The 3sσ level of Li²⁺ beside an antiproton at R = 8 bohr

An electron in ℝ³ has H = −½Δ − 3/r_A + 1/r_B in atomic units, with A and B fixed 8 apart. In ξ = (r_A+r_B)/8 and η = (r_B−r_A)/8, 3sσ has axial angular momentum m = 0, 2 nodes in ξ and no node in η. We enclose the 3sσ eigenvalue E.

Bounds are rounded outwards (lower ones down, upper ones up). Gaps and percentages come from the printed numbers, unless stated otherwise.

At R = 0 the level is the 3s state of charge 2, at −2/9. At large R, 3sσ becomes A's n = 3 parabolic state with n₁ = 2, n₂ = 0, at −1/2. The multipole series −1/2 + 1/R − 3/R² + 8/R³ estimates −0.4063, without proof.

With E = −(1/32)p², 2r_Ar_B(H−E) splits into
X = −∂(ξ²−1)∂ + p²(ξ²−1) − 16ξ on ξ > 1 and Y = −∂(1−η²)∂ + p²(1−η²) − 32η on |η| < 1.
Let α be X's third eigenvalue, and β Y's lowest. Both grow with p, and they cancel at the p of 3sσ. So any p and λ with α ≥ λ ≥ −β prove E ≥ −(1/32)p², and the reverse inequalities prove the reverse.

For a lower bound take p = 3.65 and λ = 22.2, and put ν = 16/2p = 160/73 and x = 7.3(ξ−1). Expand in Laguerre functions, f = e^(−x/2) Σ cₖLₖ(x). X is the diagonal 14.6(k+1/2) − ν(ν−1) − 16, plus D†D with D = x d/dx + x/2 − 87/73. D†D is a sum of squares that link neighbouring k. Dropping the squares that reach k ≥ 4 can only lower X − 22.2. It leaves a diagonal tail ≥ 24.8 and this form, exact in the proof and rounded here:
−33.51c₀² − 18.91c₁² − 4.312c₂² + 10.29c₃² + (1.192c₀ + c₁)² + (0.1918c₁ + 2c₂)² + (−0.8082c₂ + 3c₃)².
Gaussian elimination, here and below on the exact form, gives the pivots −32.1 (c₀), −17.8 (c₁), 0.349 (c₂), 2.46 (c₃). Each negative one counts an eigenvalue under λ, and with 2 negative pivots, α ≥ 22.2.

On series Σ (2l+1)uₗPₗ(η) of Legendre polynomials, Y + 22.2 has the form Σ [(2l+1)(l²+l−9.8)uₗ² + 32(l+1)(uₗ−uₗ₊₁)² + 13.3225(l+1)(l+2)(uₗ−uₗ₊₂)²/(2l+3)]. Dropping the squares that reach l ≥ 6 leaves a tail ≥ 32.2 and this symmetric 6×6 band matrix:
l | diagonal | to l+1 | to l+2 | pivot
0 | 31.08 | −32 | −8.882 | 31.1
1 | 88.59 | −64 | −15.99 | 55.6
2 | 172.7 | −96 | −22.84 | 74.0
3 | 285.0 | −128 | −29.61 | 95.4
4 | 402.6 | −160 | – | 113
5 | 411.8 | – | – | 10.5
With no negative pivot, β ≥ −22.2 and E ≥ −(1/32)(3.65)² ≥ −0.417.

For an upper bound keep every square, but set the coefficients with k ≥ 4 or l ≥ 6 to zero, which can only raise α and β. At p = 3.6, λ = 21.8 and ν = 20/9, X − 21.8 gives
−33.32c₀² − 18.92c₁² − 4.516c₂² + 9.884c₃² + (1.222c₀ + c₁)² + (0.2222c₁ + 2c₂)² + (−0.7778c₂ + 3c₃)² + (−1.778c₃)²,
with pivots −31.8 (c₀), −17.8 (c₁), 0.100 (c₂), −32.4 (c₃), so α < 21.8. Y + 21.8 gives Σ [(2l+1)(l²+l−10.2)uₗ² + 32(l+1)(uₗ−uₗ₊₁)² + 12.96(l+1)(l+2)(uₗ−uₗ₊₂)²/(2l+3)], which is about −6.2 at (u₀, u₁, u₂, u₃, u₄, u₅) = (13, 11, 7, 4, 2, 1). So β < −21.8 and E < −0.405.

Keeping N Laguerre and L Legendre terms, and tuning p, gives these bounds on E. The spreads are the distances between the two bounds on α, and on β, at the true p.
N | L | α spread | β spread | lower | upper | gap/(−E) | time
0 | 0 | – | – | −0.752 | none | – | 5 ms
4 | 2 | 0.04 | 20 | −0.587 | −0.269 | 77% | 9 ms
4 | 4 | 0.04 | 5 | −0.476 | −0.391 | 21% | 8 ms
4 | 6 | 0.04 | 0.3 | −0.4154 | −0.4093 | 1.5% | 7 ms
5 | 8 | 0.003 | 0.005 | −0.41047 | −0.41034 | 0.032% | 9 ms
6 | 10 | 0.0002 | 3×10⁻⁵ | −0.4103669 | −0.4103636 | 0.00080% | 9 ms
8 | 12 | 1×10⁻⁶ | 8×10⁻⁸ | −0.410364501 | −0.410364481 | 4.9×10⁻⁶% | 8 ms
The first row, with no squares, solves 10p + 8/p − 64/p² = 48. With long cuts but one whole group of squares omitted, the bound is −0.490 without D†D (19% too low), −0.475 without 32(1−η) (16% too low) and −0.459 without p²(1−η²) (12% too low). The estimate −0.4063 was 0.99% too high.

Uncertified, the eigenfunctions of X and Y for 3sσ have ⟨ξ⟩ = 1.587, ⟨ξ²⟩ = 2.744, ⟨η⟩ = 0.903 and ⟨η²⟩ = 0.825. So ⟨1/r_A⟩ = (1/4)(1.587 + 0.903)/(2.744 − 0.825) = 0.324, ⟨1/r_B⟩ = (1/4)(1.587 − 0.903)/(2.744 − 0.825) = 0.0891. Their unrounded values give ⟨−½Δ⟩ = 0.473 and, by the virial theorem, dE/dR = −0.0079.

Going through the united atom's n = 3 shell, cuts that reach a gap of 0.01% before rounding give:
level | ξ, η nodes | p | N | L | E
3sσ | 2, 0 | 3.6 | 6 | 9 | [−0.41038, −0.41036]
3pσ | 1, 1 | 3.5 | 3 | 11 | [−0.38399, −0.38396]
3pπ | 1, 0 | 3.6 | 4 | 9 | [−0.39920, −0.39918]
3dσ | 0, 2 | 3.2 | 3 | 11 | [−0.32048, −0.32044]
3dπ | 0, 1 | 3.4 | 2 | 10 | [−0.36121, −0.36119]
3dδ | 0, 0 | 3.5 | 2 | 9 | [−0.38382, −0.38378]
This proves 3sσ < 3pπ < 3pσ < 3dδ < 3dπ < 3dσ.